Counting the bound states of the well r/sinh(r)

In the continuum in three dimensions, H = −∇² + V(r) (ħ = 1, mass ½), with V(r) = −12r/sinh(r). For E = 0, −2 and −5, limit the number N(ℓ) of levels below E with angular momentum ℓ, and the total Σ(2ℓ + 1)N(ℓ).

Limits and their constants are rounded outwards to the digits shown (lower ones down, upper ones up), before being turned into whole counts. The tables' limits and the percentages come from the printed numbers.

In t = ln r, N(ℓ) counts the levels of −d²/dt² − q below −λ², where λ = ℓ + ½ and q = r²(E − V). At E = 0, q = 12r³/sinh(r), which peaks at r ≈ 3.0. As q ≤ 32.35 ≤ 6.5², only ℓ ≤ 5 can count (Hardy). Each nodal interval needs its own share of ∫q₊^p dt, where q₊ = max(q, 0) (Bargmann for p = 1, otherwise Glaser–Martin–Grosse–Thirring):
∫q₊ dt ≈ 50.486, times 1/2, gives N ≤ 25.25/λ
∫q₊² dt ≈ 1119.9, times 3/16, gives N ≤ 210.0/λ³
∫q₊⁴ dt ≈ 815970, times 945/8192, gives N ≤ 94130/λ⁷
∫√q₊ dt ≈ 13.311, times 2/π, gives N ≤ 8.48, as V is monotonic (Calogero–Cohn)
Solvable wells in t, with y ∝ r^b, give both limits. Morse's c + A(2y − y²) has ⌈(√A − √(λ² − c))/|b| − ½⌉ levels. Pöschl and Teller's c + Ay/(1 + y)² has ⌈(√(A + b²/4) − 2√(λ² − c))/b − ½⌉ levels. A negative count means none. Interval arithmetic proves:
(a) Aimed at ℓ = 4, y = √(r/3) allows q ≥ −128.16 + 160(2y − y²), so N ≥ ⌈24.798 − 2√(λ² + 128.16)⌉.
(b) Aimed at ℓ = 0, y = (r/3.6)^(5/4) allows q ≥ −1.84 + 29(2y − y²), so N ≥ ⌈3.808 − 4√(λ² + 1.84)/5⌉.
(c) Aimed at ℓ = 4, y = (r/2.9)³ allows q ≤ 9.03 + 96y/(1 + y)², so N ≤ ⌈2.805 − 2√(λ² − 9.03)/3⌉ for λ² > 9.03.
(d) Aimed at ℓ = 0, y = (r/2.4)^(5/2) allows q ≤ 0.15 + 172y/(1 + y)², so N ≤ ⌈4.770 − 4√(λ² − 0.15)/5⌉.
The table has the three integral limits that depend on λ, which are to be rounded down, and the lettered ones, which are to be rounded up. Then come the range that all the limits prove, Calogero and Cohn's included, and the true N from a validated node count.
ℓ | p=1 | p=2 | p=4 | (a) | (b) | (c) | (d) | proved | N
0 | 50.5 | 1680 | 12100000 | 2.13 | 2.65 | none | 4.52 | 3–5 | 4
1 | 16.9 | 62.3 | 5510 | 1.95 | 2.19 | none | 3.62 | 3–4 | 3
2 | 10.1 | 13.5 | 155 | 1.61 | 1.53 | none | 2.80 | 2–3 | 3
3 | 7.22 | 4.90 | 14.7 | 1.09 | 0.80 | 1.61 | 1.99 | 2 | 2
4 | 5.62 | 2.31 | 2.52 | 0.43 | 0.04 | 0.58 | 1.19 | 1 | 1
5 | 4.60 | 1.27 | 0.62 | −0.38 | −0.73 | −0.26 | 0.39 | 0 | 0
The total, 51, is bracketed by 3 + 9 + 10 + 14 + 9 = 45 and 5 + 12 + 15 + 14 + 9 = 55. For ℓ ≤ 5, Bargmann alone allows 286, and all the integrals 118. Numerically, as λ rises from ½, N drops at λ ≈ 1.219, 2.577, 3.866 and 5.106. These have Σλ ≈ 12.768 and Σλ³ ≈ 209.83, which are 51% and 99.9% of their Lieb–Thirring limits, 25.25 and 210.0.

At E = −2, q = 12r³/sinh(r) − 2r², which peaks at r ≈ 2.3 and vanishes at 3.83. As q ≤ 19.02 ≤ 4.5², only ℓ ≤ 3 can count. The integrals are about 23.140, 303.58, 76924 and 7.9672, so N ≤ 11.57/λ, 56.93/λ³, 8874/λ⁷ and 5.08.
(a) Aimed at ℓ = 2, y = (r/2.3)^(3/2) allows q ≥ −2.16 + 21(2y − y²), so N ≥ ⌈2.555 − 2√(λ² + 2.16)/3⌉.
(b) Aimed at ℓ = 0, y = (r/2.4)^(3/2) allows q ≥ −0.71 + 17(2y − y²), so N ≥ ⌈2.248 − 2√(λ² + 0.71)/3⌉.
(c) Aimed at ℓ = 2, y = (r/2)⁴ allows q ≤ 4.07 + 76y/(1 + y)², so N ≤ ⌈1.737 − √(λ² − 4.07)/2⌉ for λ² > 4.07.
(d) Aimed at ℓ = 0, y = (r/1.9)^(5/2) allows q ≤ 0.1 + 84y/(1 + y)², so N ≤ ⌈3.200 − 4√(λ² − 0.1)/5⌉.
ℓ | p=1 | p=2 | p=4 | (a) | (b) | (c) | (d) | proved | N
0 | 23.2 | 456 | 1140000 | 1.52 | 1.59 | none | 2.90 | 2–3 | 2
1 | 7.72 | 16.9 | 520 | 1.15 | 1.10 | none | 2.03 | 2–3 | 2
2 | 4.63 | 3.65 | 14.6 | 0.62 | 0.48 | 0.999 | 1.22 | 1 | 1
3 | 3.31 | 1.33 | 1.38 | 0.02 | −0.16 | 0.31 | 0.42 | 1 | 1
The total, 20, is bracketed by 2 + 6 + 5 + 7 = 20 and 3 + 9 + 5 + 7 = 24.

At E = −5, q = 12r³/sinh(r) − 5r², which peaks at r ≈ 1.6 and vanishes at 2.49. As q ≤ 7.9 ≤ 3.5², only ℓ ≤ 2 can count. The integrals are about 8.7229, 46.777, 2023.6 and 4.7610, so N ≤ 4.362/λ, 8.771/λ³, 233.5/λ⁷ and 3.04.
(a) Aimed at ℓ = 0, y = (r/1.6)² allows q ≥ 7.8(2y − y²), so N ≥ ⌈0.896 − λ/2⌉.
(b) Aimed at ℓ = 2, y = (r/1.6)³ allows q ≤ 1.01 + 27.6y/(1 + y)², so N ≤ ⌈1.322 − 2√(λ² − 1.01)/3⌉ for λ² > 1.01.
(c) Aimed at ℓ = 0, y = (r/1.3)³ allows q ≤ 0.17 + 38.4y/(1 + y)², so N ≤ ⌈1.626 − 2√(λ² − 0.17)/3⌉.
ℓ | p=1 | p=2 | p=4 | (a) | (b) | (c) | proved | N
0 | 8.73 | 70.2 | 29900 | 0.64 | none | 1.44 | 1–2 | 1
1 | 2.91 | 2.60 | 13.7 | 0.14 | 0.58 | 0.67 | 1 | 1
2 | 1.75 | 0.57 | 0.39 | −0.36 | −0.20 | −0.01 | 0 | 0
The total, 4, is bracketed by 1 + 3 = 4 and 2 + 3 = 5.